Local energies for hard-core bosons on a graph of seven sites and eight bonds

The bonds ⟨ij⟩ are 1–2, 1–3, 2–3, 3–4, 4–5, 4–6, 4–7, 6–7. N bosons, at most one to a site, have H = Σ [V nᵢnⱼ − t(bᵢ†bⱼ + bⱼ†bᵢ)]. Enclose the lowest eigenvalue E₀ for
  (a) N = 5; t = 1; V = 3
  (b) N = 5; t = 1 on 3–4, 6–7 and 2 elsewhere; V = 2 on 1–2, 3–4, 1 on 1–3, 2–3 and −1 elsewhere

Bounds are rounded outwards (lower ones down, upper ones up). Percentages come from the rounded numbers as printed.

(a) No off-diagonal element is positive, so by Perron–Frobenius some ground state is nonnegative and has every symmetry. Up to the site permutations (1 2) and (6 7), the amplitudes (with their weights) are ψ₁ on 1111100 (1), ψ₂ on 1111010 (2), ψ₃ on 1110110 (2), ψ₄ on 1110011 (1), ψ₅ on 1101110 (2), ψ₆ on 1101011 (1), ψ₇ on 1100111 (1), ψ₈ on 1011110 (4), ψ₉ on 1011011 (2), ψ₁₀ on 1010111 (2), ψ₁₁ on 1001111 (2), ψ₁₂ on 0011111 (1). The weight w counts the configurations that share an amplitude. H is symmetric for the squared norm Σ wψ², and ⟨H⟩ = Σ wψ(Hψ)/Σ wψ². On the amplitudes, H acts as
  (Hψ)₁ = 15ψ₁ − 2ψ₃
  (Hψ)₂ = 14ψ₂ − ψ₃ − ψ₄
  (Hψ)₃ = −ψ₁ − ψ₂ + 8ψ₃ − ψ₅
  (Hψ)₄ = −2ψ₂ + 12ψ₄ − ψ₆
  (Hψ)₅ = −ψ₃ + 8ψ₅ − ψ₇ − 2ψ₈
  (Hψ)₆ = −ψ₄ + 12ψ₆ − ψ₇ − 2ψ₉
  (Hψ)₇ = −2ψ₅ − ψ₆ + 6ψ₇ − 2ψ₁₀
  (Hψ)₈ = −ψ₅ + 10ψ₈ − ψ₁₀
  (Hψ)₉ = −ψ₆ + 14ψ₉ − ψ₁₀
  (Hψ)₁₀ = −ψ₇ − 2ψ₈ − ψ₉ + 5ψ₁₀ − ψ₁₁
  (Hψ)₁₁ = −ψ₁₀ + 11ψ₁₁ − ψ₁₂
  (Hψ)₁₂ = −2ψ₁₁ + 15ψ₁₂
The row sums are 13, 12, 5, 9, 4, 8, 1, 8, 12, 0, 9, 13, so E₀ ≥ 0 (Gershgorin).

For any positive ψ, the lowest level is a weighted average of the entry-by-entry ratios Hψ/ψ, as the overlap of ψ with that nonnegative ground state shows. So the least ratio is a lower bound (Barta), while ⟨H⟩ is an upper bound. ψ = (1, 1, 1, 1, 2, 1, 5, 1, 1, 5, 1, 1) gives Hψ = (13, 12, 4, 9, 8, 4, 15, 3, 8, 16, 5, 13), with ratios 13, 12, 4, 9, 4, 4, 3, 3, 8, 3.2, 5, 13. The least gives E₀ ≥ 3, and ⟨H⟩ = (13 + 24 + 8 + 9 + 32 + 4 + 75 + 12 + 16 + 160 + 10 + 13)/(1 + 2 + 2 + 1 + 8 + 1 + 25 + 4 + 2 + 50 + 2 + 1) = 376/99 ≤ 3.7980.

ψ = (1, 1, 2, 1, 5, 3, 15, 3, 2, 14, 2, 1) gives Hψ = (11, 11, 9, 7, 17, 16, 49, 11, 11, 45, 7, 11), with ratios of about 11, 11, 4.5, 7, 3.4, 5.33, 3.27, 3.67, 5.5, 3.21, 3.5, 11. The least gives E₀ ≥ 45/14 ≥ 3.2142, and ⟨H⟩ = (11 + 22 + 36 + 7 + 170 + 48 + 735 + 132 + 44 + 1260 + 28 + 11)/(1 + 2 + 8 + 1 + 50 + 9 + 225 + 36 + 8 + 392 + 8 + 1) = 2504/741 ≤ 3.3793.

Hence 3.2142 ≤ E₀ ≤ 3.3793, a gap of 6.3% of the trial energy's depth below the best unsymmetrized configuration (at 6). Numerically (uncertified) E₀ ≈ 3.3206, so the lower bound has 64% of the slack.

(b) Now
  (Hψ)₁ = 5ψ₁ − 4ψ₃
  (Hψ)₂ = 4ψ₂ − 2ψ₃ − 2ψ₄
  (Hψ)₃ = −2ψ₁ − 2ψ₂ + 3ψ₃ − ψ₅
  (Hψ)₄ = −4ψ₂ + 3ψ₄ − ψ₆
  (Hψ)₅ = −ψ₃ − ψ₅ − 2ψ₇ − 4ψ₈
  (Hψ)₆ = −ψ₄ − ψ₆ − 2ψ₇ − 4ψ₉
  (Hψ)₇ = −4ψ₅ − 2ψ₆ + ψ₇ − 4ψ₁₀
  (Hψ)₈ = −2ψ₅ − 2ψ₈ − 2ψ₁₀
  (Hψ)₉ = −2ψ₆ − 2ψ₉ − 2ψ₁₀
  (Hψ)₁₀ = −2ψ₇ − 4ψ₈ − 2ψ₉ − 2ψ₁₀ − ψ₁₁
  (Hψ)₁₁ = −ψ₁₀ − 6ψ₁₁ − 2ψ₁₂
  (Hψ)₁₂ = −4ψ₁₁ − 2ψ₁₂
The row sums are 1, 0, −2, −2, −8, −8, −9, −6, −6, −11, −9, −6, so E₀ ≥ −11.

ψ = (1, 1, 1, 1, 2, 2, 3, 2, 2, 4, 4, 3) gives Hψ = (1, 0, −3, −3, −17, −17, −25, −16, −16, −30, −34, −22), with ratios of about 1, 0, −3, −3, −8.5, −8.5, −8.33, −8, −8, −7.5, −8.5, −7.33. The least gives E₀ ≥ −17/2 = −8.5, and ⟨H⟩ = (1 − 6 − 3 − 68 − 34 − 75 − 128 − 64 − 240 − 272 − 66)/(1 + 2 + 2 + 1 + 8 + 4 + 9 + 16 + 8 + 32 + 32 + 9) = −955/124 ≤ −7.7016.

ψ = (1, 1, 2, 2, 10, 10, 14, 9, 9, 17, 20, 13) gives Hψ = (−3, −4, −8, −8, −76, −76, −114, −72, −72, −136, −163, −106), with ratios of about −3, −4, −4, −4, −7.6, −7.6, −8.14, −8, −8, −8, −8.15, −8.15. The least gives E₀ ≥ −106/13 ≥ −8.1539, and ⟨H⟩ = (−3 − 8 − 32 − 16 − 1520 − 760 − 1596 − 2592 − 1296 − 4624 − 6520 − 1378)/(1 + 2 + 8 + 4 + 200 + 100 + 196 + 324 + 162 + 578 + 800 + 169) ≤ −7.9972.

Hence −8.1539 ≤ E₀ ≤ −7.9972, a gap of 3.9% of the trial energy's depth below the best unsymmetrized configuration (at −4). Numerically E₀ ≈ −8.0274, so the lower bound has 81% of the slack.